Particular solutions in a convex pentagon

The vertices are A(0, 0), B(5, 0), C(5, 2), D(1, 2) and E(0, 1), anticlockwise. Enclose the lowest eigenvalues of the continuum −∇² with hard walls.

Bounds are rounded outwards (lower ones down, upper ones up), and the relative error ε is rounded up.

In polar coordinates about a corner, with θ = 0 on the next side and continuous across the polygon, write [ν] = J_ν(1.71r) sin νθ. If ν is a multiple of 180°/angle, this vanishes on both adjacent sides. The sum u of the terms below solves −∇²u = 1.71²u exactly, and is fitted to be small on the walls. Every fit starts from an accurate finite-element estimate of the level.

corner | angle | terms | r, θ at (2.6, 1) | value there
A | 90° | −0.2[2] − 0.02[4] | 2.786, 21.0° | −0.025
B | 90° | −0.19[2] + 1.11[4] | 2.600, 67.4° | −0.411
C | 90° | 1.61[2] + 1.41[4] | 2.600, 22.6° | 0.751
D | 135° | 1.01[4/3] − 0.26[8/3] + 0.79[4] | 1.887, 103.0° | 0.472
E | 135° | 0.53[4/3] − 0.7[8/3] − 0.14[4] | 2.600, 90.0° | 0.216

side | u at its midpoint, corner by corner | proved bound on its size along the side
AB | 0.0677 − 0.0674 − 0.0036 = −0.0033 | 0.017
BC | −0.0027 + 0.0124 − 0.0046 = 0.0051 | 0.011
CD | 0.0454 − 0.0196 − 0.0322 = −0.0064 | 0.013
DE | −0.0546 + 0.1493 − 0.0874 = 0.0073 | 0.013
EA | 0.0940 − 0.2232 + 0.1412 = 0.0120 | 0.013

On the disc of radius 1 about (2.6, 1), the angular mean of u is 1.003 J₀(1.71r), whose square integrates to 1.003²π×1²(J₀² + J₁²), with J₀ = 0.392 and J₁ = 0.578 at the rim. So ‖u‖ ≥ 1.24. Then ε = (wall maximum)√area/‖u‖ ≤ 0.017√9.5/1.24 ≤ 0.043, and Moler–Payne puts a level between 1.71²/(1 ± ε), in [2.80, 3.06]. It is λ₁, since finite elements prove λ₂ ≥ 4.22. Longer sums, with the wavenumber refitted, give:

terms | relative error ε | lower | upper | time
16 | 0.021 | 2.85 | 2.98 | 90 ms
24 | 0.00031 | 2.9169 | 2.9188 | 0.1 s
32 | 2.4×10⁻⁵ | 2.91776 | 2.91791 | 0.2 s
40 | 3.6×10⁻⁶ | 2.917821 | 2.917843 | 0.2 s
48 | 6.6×10⁻⁶ | 2.917812 | 2.917852 | 0.3 s

With one corner left out and all 32 terms placed at the others, ε is 0.018 without D (ν = 4/3), 0.0081 without E (ν = 4/3), 0.00036 without B (ν = 2), 2.8×10⁻⁵ without A (ν = 2) and 2.0×10⁻⁵ without C (ν = 2).

Higher levels are enclosed in the same way, and numbered by finite-element bounds on their neighbours.

level | the one before ≤ | the next ≥ | ε, 48 terms | enclosure
2 | 2.92 | 6.34 | 1.9×10⁻⁵ | 4.25206 to 4.25223
3 | 4.26 | 9.12 | 6.8×10⁻⁵ | 6.41248 to 6.41337
4 | 6.42 | 10.1 | 0.00069 | 9.262 to 9.276